Counting the levels of He⁺ beside an antiproton under −0.0512 at R = 50

An electron in ℝ³ has H = −½Δ − 2/r_A + 1/r_B in atomic units, with A and B fixed 50 apart. How many states, not counting spin, lie below E = −0.0512?

Intervals for energies are rounded outwards (lower ends down, upper ends up). The percentage comes from the printed numbers.

The united atom, of charge 1, has n < 25/8 there, or 1 + 4 + 9 = 14 states. Separate atoms, each shifted by the other charge over R, have 1 + 4 + 9 + 16 + 25 = 55 on A under −89/1250. The classical phase space holds 50.2. None of this is a proof.

With ξ = (r_A+r_B)/50, η = (r_B−r_A)/50 and axial angular momentum ±m, 2r_Ar_B(H + 0.0512) splits into
X = −∂(ξ²−1)∂ + m²/(ξ²−1) + 64(ξ²−1) − 50ξ and Y = −∂(1−η²)∂ + m²/(1−η²) + 64(1−η²) − 150η.
Its positive prefactor keeps the number of negative directions, so each pair of eigenvalues with αᵢ + βⱼ < 0 is one level under −0.0512, whose united-atom name has l = j+m and n = i+l+1. On Laguerre and Legendre series X and Y are diagonal plus squares. Dropping all squares gives αᵢ ≥ 16(2i+m+1) − m²/4 − 56.640625 and βⱼ ≥ l(l+1) − 150. Keeping the squares among the first N and L coefficients raises these floors, and setting the other coefficients to zero gives ceilings. That brackets the number of levels at each m:
N | L | m=0 | m=1 | m=2 | m=3 | m=4 | m≥5 | states | time
0 | 0 | 0–62 | 0–50 | 0–38 | 0–28 | 0–19 | 0–23 | 0–378 | 1 ms
2 | 3 | 2–52 | 2–39 | 2–29 | 1–18 | 0–11 | 0–8 | 12–262 | 20 ms
3 | 5 | 6–43 | 5–29 | 4–19 | 2–10 | 1–5 | 0–2 | 30–173 | 20 ms
4 | 7 | 9–33 | 7–20 | 4–12 | 2–5 | 1 | 0 | 37–109 | 20 ms
5 | 9 | 12–25 | 8–14 | 5–8 | 3 | 1 | 0 | 46–77 | 30 ms
6 | 12 | 14–18 | 10 | 6 | 3 | 1 | 0 | 54–58 | 30 ms
8 | 16 | 15 | 10 | 6 | 3 | 1 | 0 | 55 | 40 ms

Here are the eigenvalues, each certified to a unit in its last place, and the last β with which each α has a negative sum. All of them grow with m, so the first empty m ends the list.
m = 0: α = −36.3, −6.4, 27.5, 64.8, 105.2, 148.4, …; β = −127.2, −82.5, −40.3, −1.0, 35.4, 68.4, …. −36.3 pairs up to 35.4 (1sσ to 5gσ); −6.4 pairs up to −1.0 (2sσ to 5fσ); 27.5 pairs up to −40.3 (3sσ to 5dσ); 64.8 pairs up to −82.5 (4sσ, 5pσ); 105.2 pairs up to −127.2 (5sσ).
m = 1: α = −22.4, 9.6, 45.3, 84.2, 126.0, …; β = −104.0, −60.6, −19.8, 18.1, 52.9, …. −22.4 pairs up to 18.1 (2pπ to 5gπ); 9.6 pairs up to −19.8 (3pπ to 5fπ); 45.3 pairs up to −60.6 (4pπ, 5dπ); 84.2 pairs up to −104.0 (5pπ).
m = 2: α = −8.4, 25.6, 63.0, 103.4, …; β = −80.6, −38.4, 1.0, 37.5, …. −8.4 pairs up to 1.0 (3dδ to 5gδ); 25.6 pairs up to −38.4 (4dδ, 5fδ); 63.0 pairs up to −80.6 (5dδ).
m = 3: α = 5.7, 41.6, 80.6, …; β = −56.9, −15.9, 22.2, …. 5.7 pairs up to −15.9 (4fφ, 5gφ); 41.6 pairs up to −56.9 (5fφ).
m = 4: α = 19.9, 57.5, …; β = −32.8, 7.0, …. 19.9 pairs up to −32.8 (5gγ).
m = 5: α = 34.2, …; β = −8.2, …. No sum is negative.
That makes exactly 15 + 2×(10 + 6 + 3 + 1) = 55 states.

Compared with the united atom, 25 levels have sunk below −0.0512. The last level in is 5gσ, in [−0.05214, −0.05213], and the first out is 6sσ, in [−0.04181, −0.04180]. Phase space was 8.7% too low.

At R = 25, X's last terms become 16(ξ²−1) − 25ξ, and Y's 16(1−η²) − 75η.
m = 0: α = −19.45, −5.33, 12.65, 33.63, 57.19, 83.06, …; β = −61.03, −33.73, −8.51, 14.47, 35.01, …. −19.45 pairs up to 14.47 (1sσ to 4fσ); −5.33 pairs up to −8.51 (2sσ to 4dσ); 12.65 pairs up to −33.73 (3sσ, 4pσ); 33.63 pairs up to −33.73 (4sσ, 5pσ); 57.19 pairs up to −61.03 (5sσ).
m = 1: α = −13.5, 2.8, 22.3, 44.7, 69.4, …; β = −46.7, −20.4, 3.8, 25.6, …. −13.5 pairs up to 3.8 (2pπ to 4fπ); 2.8 pairs up to −20.4 (3pπ, 4dπ); 22.3 pairs up to −46.7 (4pπ); 44.7 pairs up to −46.7 (5pπ).
m = 2: α = −7.42, 10.79, 31.90, 55.55, …; β = −31.94, −6.58, 16.62, …. −7.42 pairs up to −6.58 (3dδ, 4fδ); 10.79 pairs up to −31.94 (4dδ); 31.90 pairs up to −31.94 (5dδ).
m = 3: α = −1.1, 18.8, …; β = −16.7, 7.8, …. −1.1 pairs up to −16.7 (4fφ).
m = 4: α = 5.3, …; β = −0.9, …. No sum is negative.
That makes exactly 12 + 2×(7 + 4 + 1) = 36 states. From R = 50, the list loses 5gγ, 5gφ, 5gδ, 5gπ, 5gσ, 5fφ, 5fδ, 5fπ, 5fσ, 5dπ and 5dσ.

At R = 100, X's last terms become 256(ξ²−1) − 100ξ, and Y's 256(1−η²) − 300η.
m = 0: α = −70.2, −8.4, 57.4, 127.0, 199.9, 276.1, …; β = −260.5, −182.9, −108.4, −37.1, 30.7, 94.8, …. −70.2 pairs up to 30.7 (1sσ to 5gσ); −8.4 pairs up to −37.1 (2sσ to 5fσ); 57.4 pairs up to −108.4 (3sσ to 5dσ); 127.0 pairs up to −182.9 (4sσ, 5pσ); 199.9 pairs up to −260.5 (5sσ).
m = 1: α = −40.3, 23.6, 91.3, 162.5, 237.1, …; β = −220.9, −144.8, −71.8, −2.3, 63.7, …. −40.3 pairs up to −2.3 (2pπ to 5gπ); 23.6 pairs up to −71.8 (3pπ to 5fπ); 91.3 pairs up to −144.8 (4pπ, 5dπ); 162.5 pairs up to −220.9 (5pπ).
m = 2: α = −10.4, 55.5, 125.1, 198.0, …; β = −181.0, −106.4, −35.1, 32.7, …. −10.4 pairs up to −35.1 (3dδ to 5gδ); 55.5 pairs up to −106.4 (4dδ, 5fδ); 125.1 pairs up to −181.0 (5dδ).
m = 3: α = 19.6, 87.4, 158.8, …; β = −141.0, −67.9, 1.7, …. 19.6 pairs up to −67.9 (4fφ, 5gφ); 87.4 pairs up to −141.0 (5fφ).
m = 4: α = 49.7, 119.4, …; β = −100.7, −29.2, …. 49.7 pairs up to −100.7 (5gγ).
m = 5: α = 79.8, …; β = −60.2, …. No sum is negative.
That makes exactly 15 + 2×(10 + 6 + 3 + 1) = 55 states.